Magnetization steps of spins 3/2 on a Möbius ladder with 3 rungs

All 6 sites have spin s = 3/2. H = Σ J Sᵢ·Sⱼ over 9 bonds:
J = 1 on 1–2, 1–4, 1–6, 2–3, 2–5, 3–4, 3–6, 4–5, 5–6
Bound the lowest energy E(S) of each total spin. With M the total Sᶻ, which M are provably the ground state's in H − hM?

Bounds on E(S) are rounded outwards (lower ones down, upper ones up). Gaps, steps and percentages come from the printed numbers.

The polarized state has E(9) = 9×2.25 = 20.25. A magnon Σ uᵢS⁻ᵢ lowers this by ε if εuᵢ = Σⱼ J sⱼ(uᵢ − uⱼ). Here Σⱼ J sⱼ is 4.5 on every site, which leads to ε(ε − 9/2)⁴(ε − 9) = 0. The largest ε is 9. With each spin split into 2s spins 1/2, magnons are bosons whose hard cores and SᶻSᶻ repulsion (J > 0) only raise the energy, so E(9 − k) ≥ 20.25 − 9k, and ε is the saturation field. A mode with this ε has u = 1 on {1,3,5} and −1 on {2,4,6}.

For S = 1, split H − M into solvable pieces, whose minima add up to a lower bound. S(A) sums the spins on the sites A, and a ⊗ b → c gives the sizes of two spins and of their sum. M′ is a piece's own M:
  S(1,3,5)·S(2,4,6) − M′ is least at 9/2 ⊗ 9/2 → 0: −24.75 − 1×0 = −24.75
The pieces' fields total 1 on every site. The sum is −24.75, so at M = S, E(S) ≥ −24.75 + S.

A moment bound minimizes ⟨H⟩ requiring only ⟨O†O⟩ ≥ 0 for spin polynomials O of a given degree (at degree 3, scalars and vectors on connected sites), and that S² acts as S(S+1) in the moments used. From degree 2 it also uses two facts about a sector's lowest state: ⟨[H, Sᵢ·Sⱼ×Sₖ]⟩ = 0, and ⟨[O, [H, O]]⟩ ≥ 0 for O = Σ c Sᵢ·Sⱼ. At S = 1 the sizes are 2 (<0.1 s), 10 (<0.1 s) and 30 (<0.1 s) moments. Certified bounds on E(S), with the pieces retuned for each S:
S | multiplets | magnons ≥ | pieces ≥ | degree 1 ≥ | degree 2 ≥ | degree 3 ≥ | trial ≤
8 | 5 | 11.250 | 11.250 | 2.249 | 11.249 | 11.249 | 11.250
7 | 15 | 2.250 | 3.250 | −5.751 | 3.249 | 3.249 | 3.251
6 | 35 | −6.750 | −3.750 | −12.751 | −3.751 | −3.751 | −3.749
5 | 64 | −15.750 | −9.750 | −18.751 | −9.751 | −9.751 | −9.749
4 | 96 | −24.750 | −14.750 | −23.751 | −14.751 | −14.751 | −14.749
3 | 120 | −33.750 | −18.750 | −27.751 | −18.751 | −18.751 | −18.749
2 | 120 | −42.750 | −21.750 | −30.751 | −21.751 | −21.751 | −21.749
1 | 90 | −51.750 | −23.750 | −32.751 | −23.751 | −23.751 | −23.749
0 | 34 | −60.750 | −24.750 | −33.751 | −24.751 | −24.751 | −24.749

Relative to the spectrum's width, about 20.25 + 24.749 = 44.999, the worst gaps to the trial energies are 80% for magnons (at S = 0), mere rounding for pieces, 20% for degree 1 (at S = 0), mere rounding for degree 2 and mere rounding for degree 3.

M = S is lowest wherever its trial energy − hS is below the lower bound − hS′ of every other spin S′. That proves these steps below saturation:
  M = 0 between h = 0 and −23.75 + 24.749 = 0.999
  M = 1 between h = −23.749 + 24.75 = 1.001 and −21.75 + 23.749 = 1.999
  M = 2 between h = −21.749 + 23.75 = 2.001 and −18.75 + 21.749 = 2.999
  M = 3 between h = −18.749 + 21.75 = 3.001 and −14.75 + 18.749 = 3.999
  M = 4 between h = −14.749 + 18.75 = 4.001 and −9.75 + 14.749 = 4.999
  M = 5 between h = −9.749 + 14.75 = 5.001 and −3.75 + 9.749 = 5.999
  M = 6 between h = −3.749 + 9.75 = 6.001 and 3.25 + 3.749 = 6.999
  M = 7 between h = 3.251 + 3.75 = 7.001 and 11.25 − 3.251 = 7.999
  M = 8 between h = 11.25 − 3.25 = 8 and 20.25 − 11.25 = 9
The widest of these, at 8/9 of the full M, spans 11% of the saturation field. The graph is bipartite, so Lieb–Mattis gives S = 0 at h = 0 without any numerics.